Consistent marginals for the spin-(½, 2) Heisenberg chain

Each cell n ∈ ℤ has spins aₙ and bₙ of lengths ½ and 2 (ħ = 1), and

H = Σₙ [aₙ·bₙ + bₙ·aₙ₊₁].

Bound the ground-state energy per cell, e, by requiring a cluster's density matrix to look translation invariant.

Gaps and percentages come from the printed, rounded numbers, unless stated otherwise.

On the consecutive sites a₁, b₁, a₂, b₂, a₃, b₃ (written a₁…b₃), sharing each term equally among its copies gives

K = (1/3) (a₁·b₁ + a₂·b₂ + a₃·b₃) + (1/2) (b₁·a₂ + b₂·a₃),

whose translates add up to H. The lowest sectors of K begin at −2.332 for total spin 5/2 (33 multiplets), −2.459 for 7/2 (28) and −2.5743 for 9/2 (20). So e ≥ −2.5743 (bounds are verified and rounded outwards). Averaged over translations, the true state has the same reduced density matrix (marginal) on a₁…b₂ and a₂…b₃, and minimizing ⟨K⟩ under that condition raises the bound to −2.4770. To see what matters, each row below requires one more operator to have the same mean on all its copies in the cluster. Each was picked for its gain and simplicity, from up to 13 tried at that step.

operator | copies' means in the previous optimal density matrix | e ≥ | part of the full gain so far | lost if only this row is dropped (from unrounded values)
aₙ·bₙ | −1.49, −1.08, −1.14 | −2.4866 | 90% | 83%
aₙ·bₙ₊₁ | −1.11, −0.80 | −2.48181 | 95% | 10%
bₙ·bₙ₊₁ | 3.83, 3.92 | −2.4771 | 99.9% | 5%

The multipliers of these conditions add terms that cancel between translates. Rounded, they give the certificate

K′ = 0.05 a₁·b₁ + 0.5 a₂·b₂ + 0.45 a₃·b₃ + 0.5 b₁·a₂ + 0.5 b₂·a₃ − 0.05 a₁·b₂ + 0.05 a₂·b₃ − 0.05 b₁·b₂ + 0.05 b₂·b₃.

The lowest sectors of K′ begin at −2.415 for total spin 7/2, −2.4789 for 9/2 and −2.464 for 11/2. So e ≥ −2.4789. The last row's −2.4771 uses the multipliers before rounding, and the full −2.4770 uses all the conditions, in separate certificates.

Matrix-product states of bond dimension χ give e ≤ −2.4726 (χ = 2), −2.47422 (χ = 4) and −2.47427 (χ = 8 to 32). The best product state found has −2.00000, so the correlation energy is about 0.47427. The table's three lower bounds impose no condition, equal means for the terms of H, and equal marginals. The gap from the third to −2.47427 is given relative to the correlation energy.

best cluster tried of each length | states | no condition | terms of H | marginals | gap | time
b₁a₂b₂ | 50 | −2.5 | −2.5 | −2.5 | 5.4% | 0.04 s
a₁…b₂ | 100 | −2.642 | −2.5 | −2.5 | 5.4% | 0.06 s
b₁…b₃ | 500 | −2.488 | −2.487 | −2.487 | 2.7% | 0.1 s
a₁…b₃ | 1000 | −2.5743 | −2.4866 | −2.4770 | 0.58% | 0.2 s
b₁…b₄ | 5000 | −2.4830 | −2.4809 | −2.47463 | 0.076% | 1 s
a₁…b₄ | 10000 | −2.546 | −2.4806 | −2.47462 | 0.074% | 5 s

Hence −2.47462 ≤ e ≤ −2.47427. The lower bound comes from the marginals on a₁…b₄, by a separate certificate that is not printed. On a₁…b₄, operators outside H close 94% of the gap left at −2.4806.

uncertified mean | optimum on 6 spins | on 8 | trial state
aₙ·bₙ | −1.238 | −1.237 | −1.237
bₙ·aₙ₊₁ | −1.238 | −1.237 | −1.237
aₙ·bₙ₊₁ | −0.830 | −0.793 | −0.787
bₙ·bₙ₊₁ | 3.844 | 3.821 | 3.817

The optimum has entropy 3.32 bits on a₁…b₃ but 3.36 on a₁…b₂, a drop that no translation-invariant state can have. On a₁…b₄ the drop is 0.19 bits.